Heat-bath dynamics of a solid-on-solid interface between two walls

Each site of an infinite chain has a height from 0 to 2. There may be no step of size 2. A configuration's weight has a factor 1/2 for each step of size 1. At rate 1 each site is redrawn given all the others. Bound the generator's gap Δ in equilibrium.

All bounds are rounded outwards (lower ones down, upper ones up). The percentage width comes from the printed bounds, as does the percentage after “at least”, which is rounded down.

Minus the generator is H = Σhᵢ, with projectors hᵢ = 1 − (conditional average over site i). In each context, with a dot for that site, the odds of 0:1:2 are
4:1:0 in 0·0
1:1:0 in 0·1 1·0
1:4:1 in 1·1
0:1:1 in 1·2 2·1
0:1:4 in 2·2
Elsewhere its value is forced.
The moves connect all fillings of 2 or more sites, so only constants are invariant.

Path coupling gives Δ ≥ κ if a one-site difference between two copies always heals faster, by κ, than it spreads. The same update rule extends to forbidden configurations, so the copies may pass through those. The difference heals at rate 1, and spreads at the total variation by which it shifts a neighbour's law. When the site beyond is 0, 1, 2, that is:
difference | either side | worst total
0/1 | 3/10, 1/3, 1/2 | 1
0/2 | 4/5, 1/2, 4/5 | 8/5
1/2 | 1/2, 1/3, 3/10 | 1
So κ = 1 − 8/5 = −3/5, which fails.

On 2 free sites (in parentheses) between fixed ones, the nonzero blocks of H are
0(00,01,10,11)0 (and 1 more with this spectrum): [[4,−2,−2,0], [−8,13,0,−5], [−8,0,13,−5], [0,−5,−5,10]]/10, eigenvalues 0, 7/10, 13/10, 2
0(00,01,10,11,12)1 (and 3 more with this spectrum): [[21,−15,−6,0,0], [−15,30,0,−15,0], [−24,0,49,−20,−5], [0,−15,−5,25,−5], [0,0,−5,−20,25]]/30, characteristic polynomial x(x − 1)(x − 2)(60x² − 120x + 49), eigenvalues 0, (30 − √165)/30, 1, (30 + √165)/30, 2
0(01,11,12)2 (and 1 more with this spectrum): [[1,−1,0], [−1,2,−1], [0,−1,1]]/2, eigenvalues 0, 1/2, 3/2
1(00,01,10,11,12,21,22)1: [[6,−3,−3,0,0,0,0], [−3,8,0,−4,0,−1,0], [−3,0,8,−4,−1,0,0], [0,−1,−1,4,−1,−1,0], [0,0,−1,−4,8,0,−3], [0,−1,0,−4,0,8,−3], [0,0,0,0,−3,−3,6]]/6, eigenvalues 0, 1/2, 5/6, 7/6, 3/2, …

A short certificate, checked exactly, is M = 0.5{h₁,h₂} + 0.5{h₂,h₃} + {h₁,h₃} + ΣᵢΣ_P aᵢ(P) Pᵢ ≥ 0, where h = ΣP, with one projector P for each context:
context | a₁, a₂, a₃ | 1 − Σa
0·0, 2·2 | 0, 0.95, −0.02 | 0.07
0·1, 2·1 | 0.26, 0.55, 0.12 | 0.07
1·0 | 0.1, 0.55, 0.28 | 0.07
1·1 | 0.32, 0.3, 0.31 | 0.07
1·2 | 0.11, 0.55, 0.27 | 0.07
The anticommutators have total weight 1 at each distance up to 2, as in H², and farther terms commute and have products ≥ 0. So the translates of M add up to at most H² − 0.07H, and Δ ≥ 0.07.

The transfer matrix on 0, 1, 2 is [[2,1,0], [1,2,1], [0,1,2]]/2. From (x − 1)(2x² − 4x + 1) = 0 its top eigenvalue is (2 + √2)/2, with eigenvector (1, 1.414, 1). Unrounded, these give P(00) = 0.146, P(01) = 0.104, P(10) = 0.104, P(11) = 0.293, P(12) = 0.104, P(21) = 0.104, P(22) = 0.146, which add up to 1 before rounding.

Upper bounds. A test function Σₓe^(ikx)uₓ gives Δ ≤ f/S, its Dirichlet form over its variance, per site. Below, [w] is 1 where the string w occurs and 0 elsewhere. For u = height at k = 0, f sums probability × rate × |change|² over one direction of each move that contributes: 0(1→0)0 0.02145 × 4/5 × 1; 0(1→0)1 0.06066 × 1/2 × 1; 1(1→0)0 0.06066 × 1/2 × 1; 1(1→0)1 0.1716 × 1/6 × 1; 1(2→0)1 0.04289 × 1/6 × 4; 1(2→1)1 0.04289 × 2/3 × 1; 1(2→1)2 0.06066 × 1/2 × 1; 2(2→1)1 0.06066 × 1/2 × 1; 2(2→1)2 0.08579 × 1/5 × 1. S is the Fourier sum of the covariances at all distances, and both come from unrounded values. The best few distinct bounds from each length of string, with k the best multiple of π/2 or π/3 for each u:
u | mean | covariance at distance 0, 1, … | k | S | f | Δ ≤
height | 1.00 | 0.500, 0.293, 0.172 | 0 | 1.91 | 0.241 | 0.127
[0] | 0.250 | 0.188, 0.0839, 0.0447 | 0 | 0.5669 | 0.1136 | 0.201
[1] | 0.500 | 0.250, 0.0429, 0.00736 | 0 | 0.354 | 0.213 | 0.602
[0] − [1] | −0.250 | 0.688, 0.170, 0.0595 | 0 | 1.274 | 0.5392 | 0.424
[00] | 0.146 | 0.125, 0.0643, 0.0288 | 0 | 0.3839 | 0.1293 | 0.337
[01] | 0.104 | 0.0928, −0.0107, −0.00184 | 0 | 0.0669 | 0.0529 | 0.791
[000] | 0.0858 | 0.0784, 0.0429, 0.0221 | 0 | 0.2530 | 0.1248 | 0.494
[001] | 0.0607 | 0.0570, −0.00368, −0.00368 | 0 | 0.04074 | 0.03396 | 0.834
Optimizing u on 2, 3, 4, 5, 6 sites (4, 10, 24, 58, 140 parameters, 0.1 s) gives Δ ≤ 0.1255, 0.1239, 0.1236, 0.1235, 0.1235 at k = 0.

Lower bounds. Let εₘ be the least nonzero level of m consecutive terms with the worst fixed boundary. Terms more than 1 apart commute, so their products are ≥ 0, and ‖h‖ ≤ 1. Squaring the block and adding its translates, as Knabe did, then gives Δ ≥ (mεₘ − 1)/(m − 1). Gosset and Mozgunov's weights j(m + 1 − j) on the terms give (28/27)(ε₆ − 3/28) at m = 6. More flexibly, a semidefinite program makes Σᵢⱼhᵢhⱼ/(m − |i − j|) − γΣhᵢ/m + Y⊗1 − 1⊗Y ≥ 0 on the block, where Y acts on the excited states of m − 1 terms, within each class of strings that they connect. Over all translates Y cancels and only distant products are missing, so H² ≥ γH and Δ ≥ γ.
m | largest matrix | εₘ ≥ | that boundary | Knabe | Gosset–Mozgunov | unknowns in Y | γ | seconds
2 | 7 | 1/2 | 0…2 | none | none | 9 | none | 0.03
3 | 17 | 0.3304 | 1…1 | none | 0.0422 | 79 | 0.0810 | 0.07
4 | 41 | 0.2551 | 1…1 | 0.0068 | 0.0655 | 528 | 0.110 | 0.2
5 | 99 | 0.2153 | 1…1 | 0.0191 | 0.0792 | 3244 | 0.1195 | 9
6 | 239 | 0.1916 | 1…1 | 0.0299 | 0.0875 | – | not run | 0.2

What mattered at m = 4. Each version of that inequality is limited by a worst block state (uncertified), whose products at distance 0, 1, … add up to about the best γ, in units of its energy. With Y = 0 it has 14, 36, 36, 14% of its energy on successive terms, whereas Y forces equal shares.
version | % of its energy in the leading contexts | products by distance | γ
Y = 0 | 1·1: 50, 0·1: 11, 1·0: 11, 1·2: 11, the rest: 17 | 1.0000, −0.9967, 0.0066, 0.0004 | 0.0102
no products beyond distance 1 | 1·1: 50, 0·1: 11, 1·0: 11, 1·2: 11, the rest: 17 | 1.0000, −0.9137 | 0.0863
full | 1·1: 39, 0·1: 13, 1·0: 13, 1·2: 13, the rest: 22 | 1.000, −0.890, 0.0004, ≈0 | 0.110

So 0.1195 ≤ Δ ≤ 0.1235, a width of 3.2% of the upper bound. The level ε₆ exceeds Δ by at least 55%.